Freezing one spin at a time: a lower bound for a 13-site piece of the square lattice in the attractive Hubbard model

The sites, with one orbital each, lie on a square grid:

 1   2   3
 4   5   6   7   8
         9  10  11
        12  13

The 17 nearest-neighbour bonds are 1–2–3, 4–5–6–7–8, 9–10–11, 12–13, 1–4, 2–5, 3–6, 6–9, 7–10, 8–11, 9–12 and 10–13. The Hamiltonian is H = −Σ tᵢⱼhᵢⱼ + U Σ nᵢ↑nᵢ↓, where hᵢⱼ = Σσ (c†ᵢσ cⱼσ + h.c.) hops along a bond. The hopping tᵢⱼ is −0.3 on the diagonals 1–5, 2–4, 2–6, 3–5, 3–7, 5–9, 6–10, 7–9, 7–11, 8–10, 9–13, 10–12 and 11–13, and 1 on the other bonds, with U = −4.

We bound E₀, the lowest energy of this finite lattice model with 12 electrons, from below using only 13×13 matrices.

Bounds are rounded outwards (lower ones down, upper ones up), unless marked “about”. Gaps and percentages come from the printed numbers.

The one-electron levels are −2.216, −1.942, −1.443, −1.226, −0.934, −0.580, −0.386, −0.275, 0.268, 1.183, 1.433, 2.612 and 3.506, so 12 free electrons close a shell below a gap of 0.194. Minimizing the one-body part and the interaction separately gives about −40.68. From above, the best determinant found gives −31.113 and a matrix-product state of bond dimension 200 gives E₀ ≤ −32.236, a correlation energy of 1.123.

Every multiplet has a state with six electrons of each spin. Write H = H↑ + H↓, where H↑ has the up spins' one-body terms and half of the interaction. The down electrons don't move in H↑ (a Falicov–Kimball model), so its minimum is found by freezing them on six sites, lowering those by 2, and filling the lowest six levels. H↓ has the same minimum. There are 1,716 patterns, and all were bounded in interval arithmetic in 0.09 s. These are the lowest eight and the highest two. A bond is cut if just one of its ends holds a frozen electron.

frozen on | equivalent patterns | nearest-neighbour bonds cut | moving electrons there | energy ≥
{2, 4, 6, 8, 10, 12} | 1 | 17 | 4.94 | −16.8405
{2, 4, 7, 9, 11, 13} | 1 | 15 | 4.87 | −16.6167
{2, 5, 6, 8, 10, 12} | 1 | 14 | 4.87 | −16.5989
{2, 4, 6, 8, 10, 13} | 1 | 15 | 4.92 | −16.5813
{2, 4, 6, 10, 11, 12} | 1 | 15 | 4.92 | −16.5795
{1, 5, 6, 8, 10, 12} | 1 | 15 | 4.94 | −16.5678
{2, 4, 6, 7, 11, 13} | 1 | 14 | 4.82 | −16.5537
{1, 3, 5, 8, 10, 12} | 1 | 15 | 4.92 | −16.5500
{4, 5, 8, 11, 12, 13} | 1 | 7 | 4.64 | −15.3287
{1, 4, 8, 11, 12, 13} | 1 | 6 | 4.46 | −15.1886

With {2, 4, 6, 8, 10, 12} frozen, the filled levels are −3.421, −3.164, −2.745, −2.737, −2.469 and −2.305, and the next is −0.701. No pattern cuts more than its 17 bonds. Before rounding, the filled levels add up to the table's first energy, so E₀ ≥ 2×(−16.8405) = −33.6810. That closes 83% of the distance from −40.68 to the upper bound and leaves 129% of the correlation energy.

Nothing yet makes the frozen and the moving electrons share one density, as the two spins do at Sᶻ = 0 in any multiplet. Adding Σ wᵢ(nᵢ↑ − nᵢ↓) to H↑ and subtracting it from H↓ leaves H unchanged, and keeps the halves mirror images. A moving electron now pays wᵢ and a frozen one −wᵢ. The table gives densities per spin and site for the pattern above, each rounded on its own, and tuned values of w, with w₁ = 0.

site | frozen | moving | trial state | w
1 | 0 | 0.15 | 0.29 | 0
2 | 1 | 0.82 | 0.61 | −0.32
3 | 0 | 0.14 | 0.33 | 0.11
4 | 1 | 0.84 | 0.54 | −0.44
5 | 0 | 0.16 | 0.38 | −0.3
6 | 1 | 0.79 | 0.61 | −0.19
7 | 0 | 0.17 | 0.44 | −0.37
8 | 1 | 0.84 | 0.47 | −0.53
9 | 0 | 0.17 | 0.44 | −0.42
10 | 1 | 0.82 | 0.61 | −0.35
11 | 0 | 0.14 | 0.39 | −0.2
12 | 1 | 0.84 | 0.47 | −0.55
13 | 0 | 0.14 | 0.40 | −0.2

lowest patterns now | bonds cut | filled levels' sum ≥ | Σw over the pattern | energy ≥
{1, 5, 7, 9, 11, 13} | 15 | −18.1629 | −1.49 | −16.6729
{1, 3, 5, 7, 9, 11} | 15 | −17.8516 | −1.18 | −16.6716
{1, 3, 5, 7, 9, 13} | 15 | −17.8515 | −1.18 | −16.6715
{3, 5, 7, 9, 11, 13} | 15 | −18.0515 | −1.38 | −16.6715
{2, 4, 6, 8, 10, 12} | 17 | −19.0514 | −2.38 | −16.6714
{1, 3, 5, 7, 11, 13} | 14 | −17.6053 | −0.96 | −16.6453

So E₀ ≥ 2×(−16.6729) = −33.3458, and the gap shrinks by 23%, to 99% of the correlation energy. For other U and electron numbers N the same steps give:

U | N | a lowest pattern at w = 0 | bonds cut | E₀ ≥ | with tuned w | E₀ ≤ (determinant)
0.5 | 12 | {1, 3, 5, 8, 10, 12} | 15 | −15.622 | −15.406 | −15.250
2 | 12 | {1, 3, 5, 8, 10, 12} | 15 | −13.103 | −12.789 | −11.376
4 | 12 | {1, 4, 7, 9, 11, 13} | 12 | −10.975 | −10.571 | −8.020
8 | 12 | {1, 4, 7, 9, 11, 13} | 12 | −8.837 | −8.363 | −5.326
16 | 12 | {2, 4, 8, 11, 12, 13} | 9 | −7.237 | −6.788 | −4.129
−4 | 6 | {2, 6, 10} | 11 | −18.234 | −17.652 | −16.533
−4 | 8 | {2, 6, 10, 12} | 13 | −23.457 | −23.018 | −21.404
−4 | 10 | {2, 4, 6, 8, 10} | 15 | −28.587 | −28.218 | −26.259
−4 | 14 | {1, 3, 5, 7, 9, 11, 13} | 17 | −38.093 | −37.864 | −35.422
−4 | 16 | {1, 3, 5, 7, 9, 10, 11, 12} | 13 | −41.994 | −41.697 | −39.206
−4 | 18 | {2, 3, 4, 5, 7, 8, 9, 10, 13} | 10 | −45.626 | −45.291 | −42.927